The spectral gap from a supersymmetric partner

(a) On the line let W = x³/4 − 3/2 and H₋ = −d²/dx² + W² − W′. Bound the gap Δ above its ground state.
(b) As in (a), with W = 3x³ − 3/2.

Bounds are rounded outwards (lower ones down, upper ones up). Percentages come from the rounded numbers as printed.

(a) With Q = d/dx + W, H₋ = Q†Q annihilates the normalizable exp(−∫W). QQ† has the same spectrum without that zero, so Δ is the lowest level of H = QQ† = −d²/dx² + V, with V = W² + W′. Here V = x⁶/16 − 3x³/4 + 3x²/4 + 9/4.

The Bakry–Émery bound Δ ≥ inf 2W′ says nothing, as 2W′ = 3x²/2 gets down to 0.

For real w(x), integrating ‖ψ′ + wψ‖² by parts gives H = A†A + U, with A = d/dx + w and U = V + w′ − w². As A†A ≥ 0, Δ ≥ inf U, and a number lies under U if the difference can be written with no negative term.

With w = ax³, U = (1/16 − a²)x⁶ − 3x³/4 + (3a + 3/4)x² + 9/4, and inf U is largest near a = 0.200. For w = x³/5,
  w′ = 3x²/5 and w² = x⁶/25
  U = 9x⁶/400 − 3x³/4 + 27x²/20 + 9/4
  U − 9/4 = 9x⁶/400 − 3x³/4 + 27x²/20 = x²(x − 2)²[(9/400)(x + 2)² + 501/2800] + (3/2800)x²(x − 16)² ≥ 0
so Δ ≥ 9/4 = 2.25.

No orthogonality is needed for an upper bound on the partner. Take ψ = φ = e^(−(x − 1/2)²/2), so that ψ′/φ = 1/2 − x. Averaging over the normalized φ², x is Gaussian with mean 1/2 and variance 1/2, so ⟨x⟩ = 1/2, ⟨x²⟩ = 3/4, ⟨x³⟩ = 7/8 and ⟨x⁶⟩ = 331/64. Then
  kinetic = ⟨x² − x + 1/4⟩ = 3/4 − 1/2 + 1/4 = 1/2
  potential = ⟨x⁶/16 − 3x³/4 + 3x²/4 + 9/4⟩ = 331/1024 − 21/32 + 9/16 + 9/4 = 2539/1024
and Δ ≤ 1/2 + 2539/1024 = 3051/1024 < 2.98.

So 2.25 ≤ Δ ≤ 2.98, a gap of 25% of Δ itself. Numerically (uncertified) Δ ≈ 2.930. On the same scale the lower bound misses it by 23%, and the upper by 1.7%.

(b) Here V = 9x⁶ − 9x³ + 9x² + 9/4.

The Bakry–Émery bound Δ ≥ inf 2W′ says nothing, as 2W′ = 18x² gets down to 0.

With w = ax, U = 9x⁶ − 9x³ + (9 − a²)x² + a + 9/4, and inf U is largest near a = 2.18. For w = 9x/4,
  w′ = 9/4 and w² = 81x²/16
  U = 9x⁶ − 9x³ + 63x²/16 + 9/2
  U − 17/4 = 9x⁶ − 9x³ + 63x²/16 + 1/4 = (x − 2/3)²[9x²(x + 2/3)² + 8(x + 5/48)² + 913/1920] + (169/640)(x + 2/117)² ≥ 0
so Δ ≥ 17/4 = 4.25.

With w = kx² + bx + a, U = 9x⁶ − k²x⁴ − (2bk + 9)x³ + (−2ak − b² + 9)x² + (2k − 2ab)x − a² + b + 9/4, and inf U is largest near a = −0.401, b = 2.89 and k = −0.704. For w = −3x²/5 + 3x − 2/5,
  w′ = 3 − 6x/5 and w² = 9x⁴/25 − 18x³/5 + 237x²/25 − 12x/5 + 4/25
  U = 9x⁶ − 9x⁴/25 − 27x³/5 − 12x²/25 + 6x/5 + 509/100
  U − 1549/324 = (x − 2/3)²[(x + 1/3)²[9(x + 1/3)² + 1417/270] + (529/1350)(x − 4/69)²] + x²/30 ≥ 0
so Δ ≥ 1549/324 > 4.780.

Take ψ = φ = e^(−2(x − 1/8)²), so that ψ′/φ = 1/2 − 4x. Averaging over the normalized φ², x is Gaussian with mean 1/8 and variance 1/8, so ⟨x⟩ = 1/8, ⟨x²⟩ = 9/64, ⟨x³⟩ = 25/512 and ⟨x⁶⟩ = 10681/262144. Then
  kinetic = ⟨16x² − 4x + 1/4⟩ = 9/4 − 1/2 + 1/4 = 2
  potential = ⟨9x⁶ − 9x³ + 9x² + 9/4⟩ = 96129/262144 − 225/512 + 81/64 + 9/4 = 902529/262144
and Δ ≤ 2 + 902529/262144 < 5.443.

So 4.780 ≤ Δ ≤ 5.443, a gap of 12% of Δ itself. Numerically (uncertified) Δ ≈ 5.3766. On the same scale the lower bounds 4.250 and 4.780 miss it by 21% and 11%, and the upper by 1.2%.